Building Bazley's bound for ¹A₁, ³A₁ and ³B₂ in Li₃⁷⁺ (isosceles triangle with apex angle 45°, R = 0.8 bohr)

Two electrons move in the continuum around fixed nuclei: Li(1) and Li(3) are each a distance R from Li(2), at an angle of 45°, where R = 0.8. In atomic units Ĥ = h₁ + h₂ + 1/r₁₂, with h = −∇²/2 − 3/r_Li(1) − 3/r_Li(2) − 3/r_Li(3). Energies omit the nuclear repulsion, 9/0.6123 + 2·9/0.8 ≈ 37.199. The point group is C2v, with Li(1) at (0, 0.31, −0.25), Li(2) at (0, 0, 0.49) and Li(3) at (0, −0.31, −0.25). In each of the sectors ¹A₁ (totally symmetric), ³A₁ and ³B₂ (transforming like y), the levels are E₀ ≤ E₁ ≤ …, with each multiplet counted once. Which configurations carry the lower bound on E₀?

Bounds are rounded outwards (lower ones down, upper ones up). Gaps and percentages come from the printed numbers.

The states of h below −3.4 are counted by the eigenvalues above 1 of its Birman–Schwinger kernel. Expanding that in 1518 Sturmians, with a bound on the rest, shows that eigenvalue number 14 is at most 0.941, so there are only 13: 6×a₁ + 3×b₂ + 3×b₁ + a₂. Gaussian orbitals |i⟩ approximate those, and 4×a₁ + 2×b₂ + 2×b₁ + a₂ more, marked °, allow for correlation. Bounds on their residuals prove h ≥ Σ eᵢ|i⟩⟨i| − 3.4(1 − P), where P projects on all 22. These are the main ones used below, with their radius about the centre of charge, their mean inverse distance from each kind of centre (which shows where they sit) and their e:

orbital | √⟨r²⟩ | ⟨1/r_Li(1)⟩ | ⟨1/r_Li(2)⟩ | e
1a₁ | 0.509 | 2.48 | 1.79 | −14.659
2a₁ | 0.687 | 1.58 | 2.92 | −10.273
1b₂ | 0.694 | 2.30 | 1.22 | −9.363
3a₁ | 1.2 | 1.11 | 0.93 | −5.773
4a₁ | 1.2 | 1.08 | 1.17 | −4.913
2b₂ | 1.2 | 1.08 | 1.14 | −4.890
5a₁ | 1.5 | 0.82 | 0.99 | −4.279
3b₂ | 1.6 | 0.89 | 0.68 | −4.057
7a₁° | 1.2 | 1.51 | 1.18 | −2.689
8a₁° | 1.1 | 1.43 | 2.19 | −1.927
9a₁° | 1.0 | 2.03 | 1.57 | −1.255
10a₁° | 1.2 | 1.45 | 2.02 | −1.200
5b₂° | 1.2 | 2.25 | 1.03 | −0.940

Without repulsion a configuration has its bare energy, the sum of its e. A state with an electron outside P is only known to lie above −14.659 − 3.4 = −18.059, a ceiling on every bound from these orbitals. Bazley's projection restores part of the repulsion: by Cauchy–Schwarz, 1/r₁₂ is at least the operator that is (Q r₁₂ Q)⁻¹ on a set Q of configurations and 0 elsewhere, so that replacement lowers every level. A bound is set either by an eigenvalue of the matrix inside Q or by something left outside. Q starts from the lowest configuration. Each later step adds the lowest one outside if that holds the bound down, and otherwise the one that gains most at that step. The first few give a certificate: with their bare energies D on a diagonal and a rounded matrix M ≥ Q r₁₂ Q, completing squares in D + M⁻¹ − x leaves as many negative ones as there are eigenvalues below x. That is done with the exact M⁻¹ and shown rounded, without terms under 0.0005, and rounding M and x can leave it a little below the table's row for the same configurations. The conclusions use each table's last row, and not these short certificates.

¹A₁ has 10·11/2 (a₁⊗a₁) + 5·6/2 (b₂⊗b₂) + 5·6/2 (b₁⊗b₁) + 2·3/2 (a₂⊗a₂) = 88 configurations. From above, 256 correlated Gaussians give −27.4107, which leaves 1.9073 to recover from bare (1a₁)².

added to Q | its bare energy | bound set by | E₀ ≥ | recovered
(1a₁)² | −14.659 − 14.659 = −29.318 | Q's matrix | −27.780 | 80.6%
1a₁ 3a₁ | −14.659 − 5.773 = −20.432 | Q's matrix | −27.732 | 83.2%
1a₁ 7a₁° | −14.659 − 2.689 = −17.348 | Q's matrix | −27.680 | 85.9%
(2a₁)² | −10.273 − 10.273 = −20.546 | Q's matrix | −27.652 | 87.3%
(1b₂)² | −9.363 − 9.363 = −18.726 | Q's matrix | −27.621 | 89.0%
1b₂ 5b₂° | −9.363 − 0.940 = −10.303 | Q's matrix | −27.614 | 89.3%
1b₂ 3b₂ | −9.363 − 4.057 = −13.420 | Q's matrix | −27.604 | 89.9%
all 88 |  | Q's matrix | −27.514 | 94.6%

For the first three, with x = −27.683:

rows of M | rows of M⁻¹, to four decimals | diagonal of D + M⁻¹ − x
0.651  −0.163  −0.105 | 1.6525  0.3003  0.2558 | 0.0175
−0.163  1.214  −0.372 | 0.3003  0.9721  0.3526 | 8.2231
−0.105  −0.372  1.115 | 0.2558  0.3526  1.0386 | 11.3736

The quadratic form is about 11.374(v₃ + 0.022v₁ + 0.031v₂)² + 8.212(v₂ + 0.036v₁)² + 0.0014v₁². Outside Q nothing is below 1a₁ 2a₁ at −24.932, so E₀ ≥ −27.683, against the table's −27.680.

³A₁ has 10·9/2 (a₁⊗a₁) + 5·4/2 (b₂⊗b₂) + 5·4/2 (b₁⊗b₁) + 2·1/2 (a₂⊗a₂) = 66 configurations. From above, 256 correlated Gaussians give −23.7291, which leaves 1.2029 to recover from bare 1a₁ 2a₁.

added to Q | its bare energy | bound set by | E₀ ≥ | recovered
1a₁ 2a₁ | −14.659 − 10.273 = −24.932 | Q's matrix | −23.858 | 89.3%
2a₁ 3a₁ | −10.273 − 5.773 = −16.046 | Q's matrix | −23.835 | 91.2%
2a₁ 7a₁° | −10.273 − 2.689 = −12.962 | Q's matrix | −23.817 | 92.7%
1a₁ 5a₁ | −14.659 − 4.279 = −18.938 | Q's matrix | −23.806 | 93.6%
1a₁ 10a₁° | −14.659 − 1.200 = −15.859 | Q's matrix | −23.792 | 94.8%
2a₁ 4a₁ | −10.273 − 4.913 = −15.186 | Q's matrix | −23.789 | 95.0%
2a₁ 8a₁° | −10.273 − 1.927 = −12.200 | Q's matrix | −23.785 | 95.4%
all 66 |  | Q's matrix | −23.750 | 98.3%

For the first three, with x = −23.818:

rows of M | rows of M⁻¹, to four decimals | diagonal of D + M⁻¹ − x
0.931  −0.171  −0.102 | 1.1191  0.1667  0.1315 | 0.0051
−0.171  1.399  −0.318 | 0.1667  0.7827  0.2092 | 8.5547
−0.102  −0.318  1.271 | 0.1315  0.2092  0.8497 | 11.7057

The quadratic form is about 11.706(v₃ + 0.011v₁ + 0.018v₂)² + 8.551(v₂ + 0.019v₁)² + 0.0005v₁². Outside Q nothing is below 1a₁ 3a₁ at −20.432, so E₀ ≥ −23.818, against the table's −23.817.

³B₂ has 10·5 (a₁⊗b₂) + 5·2 (b₁⊗a₂) = 60 configurations. From above, 256 correlated Gaussians give −22.7543, which leaves 1.2677 to recover from bare 1a₁ 1b₂.

added to Q | its bare energy | bound set by | E₀ ≥ | recovered
1a₁ 1b₂ | −14.659 − 9.363 = −24.022 | Q's matrix | −22.901 | 88.4%
1b₂ 3a₁ | −9.363 − 5.773 = −15.136 | Q's matrix | −22.881 | 90.0%
1b₂ 7a₁° | −9.363 − 2.689 = −12.052 | Q's matrix | −22.866 | 91.2%
1a₁ 3b₂ | −14.659 − 4.057 = −18.716 | Q's matrix | −22.854 | 92.1%
1a₁ 5b₂° | −14.659 − 0.940 = −15.599 | Q's matrix | −22.837 | 93.5%
1a₁ 2b₂ | −14.659 − 4.890 = −19.549 | Q's matrix | −22.832 | 93.9%
1b₂ 9a₁° | −9.363 − 1.255 = −10.618 | Q's matrix | −22.827 | 94.3%
all 60 |  | Q's matrix | −22.780 | 98.0%

For the first three, with x = −22.868:

rows of M | rows of M⁻¹, to four decimals | diagonal of D + M⁻¹ − x
0.893  −0.151  −0.089 | 1.1593  0.1603  0.1242 | 0.0053
−0.151  1.331  −0.308 | 0.1603  0.8198  0.2172 | 8.5518
−0.089  −0.308  1.228 | 0.1242  0.2172  0.8778 | 11.6938

The quadratic form is about 11.694(v₃ + 0.011v₁ + 0.019v₂)² + 8.548(v₂ + 0.018v₁)² + 0.0011v₁². Outside Q nothing is below 2a₁ 1b₂ at −19.636, so E₀ ≥ −22.868, against the table's −22.866.

Taking out of the full Q every configuration with an orbital of one symmetry lowers the bounds by:

orbitals | ¹A₁ | ³A₁ | ³B₂
a₁ | 1.804 (to bare (1a₁)²) | 1.182 (to bare 1a₁ 2a₁) | 1.242 (to bare 1a₁ 1b₂)
b₂ | 0.068 | 0.010 | 1.242 (to bare 1a₁ 1b₂)
b₁ | 0.026 | 0.005 | 0.006
a₂ | 0.002 | under 0.001 | 0.006

The full bounds took 15 s. In the vector that attains each (uncertified), the slack comes from the projected repulsion and from replacing h by e. Those two parts reach from the unrounded bound up to that vector's own true energy, and so need not add up to the gap to the Gaussians' upper bound. That gap is also given relative to the ionization energy (the ion's ground energy, from a separate trial function, less this level's upper bound: −14.657 + 27.410 = 12.753 for ¹A₁, −14.657 + 23.729 = 9.072 for ³A₁, −14.657 + 22.754 = 8.097 for ³B₂).

sector | leading weights | true − projected repulsion | ⟨h₁ + h₂⟩ − bare | gap
¹A₁ | (1a₁)² 0.994, 1a₁ 3a₁ 0.0016, 1a₁ 2a₁ 0.0013 | 1.8567 − 1.7493 = 0.1074 | 0.0053 | 0.1033 (0.81%)
³A₁ | 1a₁ 2a₁ 0.998, 1a₁ 5a₁ 0.00048, 2a₁ 3a₁ 0.00045 | 1.1843 − 1.1670 = 0.0173 | 0.0044 | 0.0209 (0.23%)
³B₂ | 1a₁ 1b₂ 0.997, 1a₁ 3b₂ 0.00077, 1b₂ 3a₁ 0.00040 | 1.2445 − 1.2223 = 0.0222 | 0.0053 | 0.0257 (0.32%)